Heat-bath dynamics of sequences of 4 letters with forbidden neighbours

Each site of an infinite chain holds one of a, b, c, d. There may be no string bd, cb, da, dc or dd. All allowed configurations have equal weight. At rate 1 each site is redrawn given all the others. Bound the generator's gap Δ in equilibrium.

All bounds are rounded outwards (lower ones down, upper ones up). The percentage width comes from the printed bounds, as does the percentage after “at least”, which is rounded down.

Minus the generator is H = Σhᵢ, with projectors hᵢ = 1 − (conditional average over site i). In each context, with a dot for that site, the odds of a:b:c:d are
1:1:1:0 in a·a a·c b·a b·c
1:1:0:1 in a·b
1:0:1:0 in a·d b·d c·a c·c c·d
1:1:0:0 in b·b
1:0:0:1 in c·b
Elsewhere its value is forced.
The moves connect all fillings of 3 or more sites, so only constants are invariant.

H² is H plus anticommutators, and only nearby ones can be negative. They obey {hᵢ,hⱼ} ≥ −c(hᵢ + hⱼ), with c the largest canonical correlation below 1 between the two sites, given the rest. The leading cases, one for each nonzero value:
context | joint weights | c²
a··a | [[1,1,1,0], [1,1,1,0], [1,0,1,0], [0,1,0,0]] | 1/3
a··b | [[1,1,0,1], [1,1,0,0], [1,0,0,1], [0,1,0,0]] | 36x² − 17x + 1 = 0, x = (17 + √145)/72
b··a | [[1,1,1,0], [1,1,1,0], [1,0,1,0], [0,0,0,0]] | 1/9
b··b | [[1,1,0,1], [1,1,0,0], [1,0,0,1], [0,0,0,0]] | (36x − 1)(4x − 1) = 0, x = 1/4
c··a | [[1,1,1,0], [0,0,0,0], [1,0,1,0], [0,1,0,0]] | 1/2
So c ≤ 0.708: H² ≥ (1 − 2c)H has coefficient −0.416 and fails.

The transfer matrix on a, b, c, d is [[1,1,1,1], [1,1,1,0], [1,0,1,1], [0,1,0,0]]. From x(x³ − 3x² + x − 2) = 0 its top eigenvalue is 2.893, with left vector (1, 0.8933, 1, 0.6913) and right (1, 0.8933, 0.6913, 0.3087). Unrounded, these give P(aa) = 0.1279, P(ab) = 0.1142, P(ac) = 0.0884, P(ad) = 0.0395, P(ba) = 0.1142, P(bb) = 0.1020, P(bc) = 0.0790, P(ca) = 0.1279, P(cc) = 0.0884, P(cd) = 0.0395, P(db) = 0.0790.

Upper bounds. A test function Σₓe^(ikx)uₓ gives Δ ≤ f/S, its Dirichlet form over its variance, per site. Below, [w] is 1 where the string w occurs and 0 elsewhere. For u = [d] at k = π/2, f sums probability × rate × |change|² over one direction of each move that contributes: a(d→a) 0.03948 × 1/3 × 1; a(d→b) 0.03948 × 1/3 × 1; c(d→a) 0.03948 × 1/2 × 1. S is the Fourier sum of the covariances at all distances, and both come from unrounded values. The best few distinct bounds from each length of string, with k the best multiple of π/2 or π/3 for each u:
u | mean | covariance at distance 0, 1, … | k | S | f | Δ ≤
[b] | 0.295 | 0.208, 0.0149, −0.0166 | π/2 | 0.2442 | 0.1383 | 0.567
[d] | 0.0790 | 0.0727, −0.00624, −0.00624 | π/2 | 0.08635 | 0.04606 | 0.534
[b] − [c] | 0.0395 | 0.549, 0.110, −0.0308 | π/3 | 0.709 | 0.384 | 0.542
[b] − [d] | 0.216 | 0.327, −0.0237, −0.0279 | π/2 | 0.3884 | 0.2107 | 0.543
[cd] | 0.0395 | 0.0379, −0.00156, −0.00156 | π/2 | 0.04133 | 0.03948 | 0.956
[db] | 0.0790 | 0.0727, −0.00624, −0.00624 | π/2 | 0.08635 | 0.04606 | 0.534
Optimizing u on 2, 3, 4, 5 sites (7, 21, 61, 176 parameters, 0.1 s) gives Δ ≤ 0.311, 0.2932, 0.2923, 0.2922 at k = 23π/48.

Lower bounds. Let εₘ be the least nonzero level of m consecutive terms with the worst fixed boundary. Terms more than 1 apart commute, so their products are ≥ 0, and ‖h‖ ≤ 1. Squaring the block and adding its translates, as Knabe did, then gives Δ ≥ (mεₘ − 1)/(m − 1). Gosset and Mozgunov's weights j(m + 1 − j) on the terms give (35/32)(ε₅ − 1/7) at m = 5. A semidefinite program also finds a γ for which H² − γH splits into positive m-term pieces and positive distant products, so Δ ≥ γ.
m | largest matrix | εₘ ≥ | that boundary | Knabe | Gosset–Mozgunov | unknowns in the program | γ | seconds
2 | 9 | 0.2928 | c…a | none | none | 22 | 0.0318 | 0.06
3 | 26 | 0.2457 | c…b | none | none | 266 | 0.271 | 0.2
4 | 75 | 0.2663 | c…b | 0.0217 | 0.0789 | 2476 | 0.2878 | 4
5 | 217 | 0.2655 | c…b | 0.0818 | 0.134 | – | not run | 0.1

So 0.2878 ≤ Δ ≤ 0.2922, a width of 1.5% of the upper bound. The level ε₅ ≤ 0.2656, with 32, 38, 14, 12, 4% of its energy on successive terms, lies at least 7.7% below Δ: the ends put it inside the bulk gap.